Gap at charge neutrality of a Dirac cone in a centred rectangular superlattice with plane group c2mm

In the infinite plane, H = σ·p + U + mσz with p = −i∇ and

U = 0.8 C₁ + 0.4 C₂
m = 0.1
C₁ = cos x cos y
C₂ = cos 2y

The coordinates are the phases of the reciprocal basis vectors b₁ and b₂, the second anticlockwise of the first, and energies are in units of ħ|b₁| times the cone's velocity. Reciprocal vectors G = (h, j) have integer entries with h + j even, and |G|² = h² + 1.5j². Number the bands in order as …, −1, 1, …, continuing from the bare cones. Bound Δ = min E₁(k) − max E₋₁(k).

Bounds, including those on ‖W‖ and |k| below, are rounded outwards (lower ones down, upper ones up). Percentages and bounds on Δ come from the printed numbers.

Subdivision and term-by-term estimates bound the two entries of W = U + mσz: −0.51 ≤ 0.1 + 0.8 C₁ + 0.4 C₂ ≤ 1.3 and −0.71 ≤ −0.1 + 0.8 C₁ + 0.4 C₂ ≤ 1.1. So ‖W‖ ≤ 1.3.

H has no lowest level, so a truncated matrix A gives no bound by itself. In the window |E| < 0.98, and for |k| ≤ 1.021, an omitted wave keeps a margin d = |G| − 1.021 − 1.3 − 0.98. If every d is positive, the omitted block of H − E has an inverse between ±1/d, even while W is being switched on. So by the Schur complement, with N states kept, bands −1 and 1 lie between levels N/2 and N/2 + 1 of A − R and the same levels of A + R, where R = Σ W|p⟩⟨p|W/d over the omitted states. A bound counts only if it falls inside the window. Where a coarse search puts the edges:

states | least d | E₋₁ at Γ, in A | certified | E₁ at Γ, in A | certified
18 | (√10 − 1.021) − 2.28 ≈ −0.14 | −0.0749 | no bound | 0.0948 | no bound
46 | (√22 − 1.021) − 2.28 ≈ 1.39 | −0.0735 | [−0.0741, −0.0729] | 0.09494 | [0.09455, 0.09535]
82 | (√36 − 1.021) − 2.28 ≈ 2.70 | −0.07337 | [−0.07339, −0.07335] | 0.09502 | [0.09501, 0.09504]

In A, E₋₁ is too low with 18 or 46 states, and E₁ is too low with 18 or 46 states. The lattice's symmetries, with the spin turned to match and time reversed for each reflection, leave 1/4 of the zone, a quadrilateral with corners Γ = (0, 0), (1, 0), (1, 1/6) and (0, 5/6).

k | bare cones | E₋₁ | E₁
Γ | 0, 0 | [−0.074, −0.073] | [0.095, 0.096]
(1/2, 1/2) | −0.79, 0.79 | [−0.691, −0.689] | [0.729, 0.730]
(1, 0) | −1.00, 1.00 | [−0.795, −0.794] | [0.844, 0.845]
(1, 1/6) | −1.02, 1.02 | [−0.771, −0.769] | [0.821, 0.822]

A is affine in k. On a triangle, the top Ritz value of A + R in the centre's states up to band −1 is convex, and so greatest at a corner. Six triangles give E₋₁ ≤ 0.005:

corners | top Ritz value there
Γ, (1/2, 0), (1/2, 1/12) | −0.007, −0.431, −0.441
Γ, (1/2, 1/12), (1/2, 1/2) | −0.001, −0.404, −0.665
Γ, (1/2, 1/2), (0, 5/6) | 0.005, −0.645, −0.681
(1/2, 0), (1, 0), (1/2, 1/12) | −0.434, −0.775, −0.439
(1/2, 1/12), (1, 0), (1, 1/6) | −0.439, −0.784, −0.759
(1/2, 1/12), (1, 1/6), (1/2, 1/2) | −0.431, −0.721, −0.626

For E₁, add to A − R a large multiple of the projector on the centre's states up to band −1. By its rank, the least eigenvalue is still at most the level that bounds E₁. That is concave, and so least at a corner. Six triangles give E₁ ≥ 0.016:

corners | least eigenvalue there
Γ, (1/2, 0), (1/2, 1/12) | 0.028, 0.452, 0.463
Γ, (1/2, 1/12), (1/2, 1/2) | 0.022, 0.425, 0.703
Γ, (1/2, 1/2), (0, 5/6) | 0.016, 0.681, 0.727
(1/2, 0), (1, 0), (1/2, 1/12) | 0.456, 0.825, 0.461
(1/2, 1/12), (1, 0), (1, 1/6) | 0.459, 0.834, 0.810
(1/2, 1/12), (1, 1/6), (1/2, 1/2) | 0.453, 0.770, 0.661

Conversely, E₋₁ ≥ −0.073385 at Γ and E₁ ≤ 0.095034 there too, so Δ ≤ 0.168419. The slack is the distance to that, as a share of its size. Now bisect the worst cell repeatedly, each half keeping its parent's bound if that is better.

triangles | max E₋₁ ≤ | min E₁ ≥ | Δ ≥ | slack | time
6 + 6 | 0.005 | 0.016 | 0.011 | 93% | 0.3 s
24 + 24 | −0.059 | 0.080 | 0.139 | 17% | 1.2 s
100 + 100 | −0.073355 | 0.095012 | 0.168367 | 0.031% | 5.3 s

So 0.168367 ≤ Δ ≤ 0.168419. Discarding the cells whose bounds rule them out puts the maximum within 0.004 of Γ and the minimum within 0.004 of Γ, up to symmetry.